Anharmonic zero-point energy of PH₂

In dimensionless normal coordinates q ∈ ℝ³, without rotational and Coriolis terms, model PH₂ by H = Σωᵢ(pᵢ² + qᵢ²)/2 + V₃ + V₄ + 0.3Σqᵢ⁶, with pᵢ = −i∂ᵢ. In cm⁻¹, ω₁ = 2370 (P–H stretch), ω₂ = 2364 (P–H stretch) and ω₃ = 1128 (bend), and

V₃ = −504q₁²q₂ + 34q₁²q₃ − 166q₂³ + 55q₂q₃²,
V₄ = 16(q₁⁴ + q₂⁴) + 94q₁²q₂² − 41q₁²q₃² − 32q₂²q₃² − 0.72q₃⁴.

These are the leading terms, rounded, of a fit to B3LYP/def2-TZVPP gradients, and the sextic wall is added by hand. Bound the lowest eigenvalue E. All claims are about this model, not about experiment.

Bounds, including any figure marked "at least", are rounded outwards (lower ones down, upper ones up), and the threshold for t is rounded up. Widths and percentages come from the printed numbers.

The wall is needed. Without it, the potential along q = t(0, 0, 1) is 564t² − 0.72t⁴, negative beyond t = 28.0, so a wave packet moved out there has arbitrarily low energy.

The harmonic ground state has energy 2931, plus ¾(32 − 0.72) + ¼(94 − 41 − 32) = 28.71 from V₄ and 1.6875 from the wall. So E ≤ 2961.3975. At second order, V₃'s mean slopes lower this by 473.5²/4728 + 17²/2256 = 47.55, and its three-quantum states by 12.07 (8.94 from q₁²q₂). The result, 2901.78, is no bound.

For polynomials Wᵢ(q), ‖(∂ᵢ + Wᵢ)ψ‖² ≥ 0 says that pᵢ² ≥ ∂ᵢWᵢ − Wᵢ². So E ≥ L if the potential plus Σωᵢ(∂ᵢWᵢ − Wᵢ²)/2 − L is a sum of squares. A semidefinite program finds W and Gram matrices of sizes 13 and 7, which are then made exact and checked. The slack is the distance from L to the best upper bound, 2905.16, relative to the 56.2 by which the harmonic state lies above that.

terms in Wᵢ | coefficients | L | slack | time
linear | 7 | 1984.8 | 1640% | 100 ms
linear, and qᵢ², qᵢ³ | 12 | 2622.4 | 503% | 90 ms
any quadratic (without qᵢ³) | 17 | 2708.7 | 350% | 100 ms
cubic in qᵢ and one other mode | 30 | 2894.1 | 20% | 100 ms
any cubic | 33 | 2894.1 | 20% | 100 ms

Ritz's method gives E ≤ 2915.68 with up to 2 quanta (10 states), 2905.25 with up to 4 quanta (35 states), 2905.17 with up to 6 quanta (84 states) and 2905.16 with up to 14 quanta (680 states).

The last certificate's largest terms are

W₁ ≈ 0.998q₁ − 0.14q₁q₂ − 0.009q₁q₃² + 0.007q₁q₃ + 0.006q₁q₂²
W₂ ≈ 0.997q₂ − 0.134 − 0.069q₂² − 0.065q₁² + 0.01q₃²
W₃ ≈ 0.987q₃ + 0.027q₂q₃ − 0.018q₁²q₃ − 0.017q₂²q₃ + 0.016q₁²

To first order, −504q₁²q₂ calls for 2·(−504)/7104 = −0.14 as the coefficient of q₁q₂ in W₁; the optimum has −0.14. The dual program is a relaxation: it minimizes the energy over moments of q that obey just these inequalities. The next table gives the fall in L when one Wᵢ alone is kept linear, and uncertified moments for linear W / cubic W / the best Ritz state.

mode | loss | ⟨q⟩ | ⟨q²⟩ | ⟨q⁴⟩
1 (2370) | 200 | 0 | 0.775 / 0.518 / 0.512 | 16.90 / 0.62 / 0.79
2 (2364) | 160 | 0.058 / 0.199 / 0.195 | 0.622 / 0.556 / 0.548 | 9.89 / 0.74 / 0.93
3 (1128) | 0.86 | −0.061 / −0.017 / −0.016 | 1.105 / 0.514 / 0.513 | 31.20 / 0.79 / 0.79

Of the first row's slack, the second row (one-mode terms) removes 69%, and the fourth (those and pairs of modes) 98.8%. For this model of PH₂, 2894.1 ≤ E ≤ 2905.16, a width of 0.38% of E. The harmonic value 2931 is too high by at least 25, and the second-order one is not excluded. With the wall raised from 0.3, the same methods give [2900.7, 2909.2] (width 8.5) at 0.9 and [2911, 2923] (width 12) at 3.

Gaps and ratios use the printed bounds unless stated. Intermediate decimals and uncertified values are each rounded from full precision. The final lower bound is the row 'any cubic', and needs its whole certificate, not just the terms printed.